Three proposed lower bounds for masses 2, 1 and ∞ and charges −1, −1 and 3

In the 3D continuum (ħ = 1), three particles with masses 2, 1 and ∞ and charges −1, −1 and 3 have
H = p₁²/4 + p₂²/2 + 1/r₁₂ − 3/r₁₃ − 3/r₂₃.
E is the bottom of the spectrum, with particle 3 fixed.
Test these claims.
(a) The exact ground state has ⟨1/r₁₂⟩ ≥ 1/(⟨r₁₃⟩ + ⟨r₂₃⟩), and 1s orbitals have ⟨r⟩ = 1/4 and 1/2, so E ≥ −27/2 + 1/(1/4 + 1/2).
(b) 1/r₁₂ ≥ 1/(r₁₃ + r₂₃) ≥ (1/r₁₃ + 1/r₂₃)/4 lowers both attractions by 1/4, so E ≥ −2·(11/4)²/2 − (11/4)²/2.
(c) The state exp(−6r₁₃ − 3r₂₃) minimizes the rest of H, and any change to it costs energy, so adding its repulsion gives E ≥ −27/2 + 22/9.

Final and intermediate bounds are rounded outwards (lower ones down, upper ones up) unless marked otherwise, with their coefficients rounded in the safe direction. The gap comes from the printed bounds.

1. A trial state. Any state's mean energy bounds E from above. Put r₁₂ = x + y, r₁₃ = x + z, r₂₃ = y + z, with volume r₁₂r₁₃r₂₃ dx dy dz. For the weight exp(−αx − βy − γz), let Π = αβγ. In units of 1/Π³, the overlap (the integral of 1) is 2(α + β + γ)(αβ + αγ + βγ) − 4Π, and the integral of 1/r₁₂ is 2α²β² + (α + β + γ)Π. By parts, ψ = e^(−F) has ⟨p²⟩ = ⟨∇²F⟩/2. Take ψ = exp(r₁₂/2 − 13r₁₃/2 − 3r₂₃).
ψ² has (α, β, γ) = (12, 5, 19), Π = 1140 and overlap 2·36·383 − 4·1140 = 23016. 1/r₁₂ gives 2·60² + 41040 = 48240, 1/r₁₃ gives 2·228² + 41040 = 145008 and 1/r₂₃ gives 2·95² + 41040 = 59090.
Then p₁² gives −(1/2)·48240 + (13/2)·145008 = 918432 and p₂² gives −(1/2)·48240 + 3·59090 = 153150. The kinetic energy is (1/4)·918432 + (1/2)·153150 = 306183 and the net attraction is −48240 + 3·145008 + 3·59090 = 564054.
Multiplying the exponents by λ gives ⟨H⟩ ≤ 13.3031λ² − 24.5070λ. At λ ≈ 0.9211, E ≤ −24.5070²/(4·13.3031) ≤ −11.286.

2. A bound that holds. Without 1/r₁₂ the ground state is exp(−6r₁₃ − 3r₂₃), at −9 − 9/2 = −27/2, and the next level is 27/8 higher. The bare ground state has ⟨r₁₂⟩ = 3/12 + 3/6 − (3·6² + 7·6·3 + 3·3²)/(2·9³) = 185/324, so by Cauchy–Schwarz 1/r₁₂ is at least 1/(185/324) times its projector. That lifts this one state and leaves the next level where it is.
E ≥ −27/2 + min(1/(185/324), 27/8) = −4347/370 ≥ −11.749.

3. The claims.
(a) comes to −12.166 (rounded up). That's true, as E ≥ −11.749, but the argument fails. Those radii belong to the bare orbitals, and nothing here bounds the exact state's.
(b) comes to about −11.344, which the bounds here don't decide. The argument fails. The second inequality is reversed: at the radii 1/6 and 1 its sides are 0.857 and 1.75.
(c) comes to −11.056 (rounded down), and is false: the trial state lies at least 0.23 below it. A small change costs only at second order, and lowers the repulsion at first order. First-order perturbation theory is an upper bound.

Result: −11.749 ≤ E ≤ −11.286. The gap is 4.1% of the trial state's total binding, 11.286.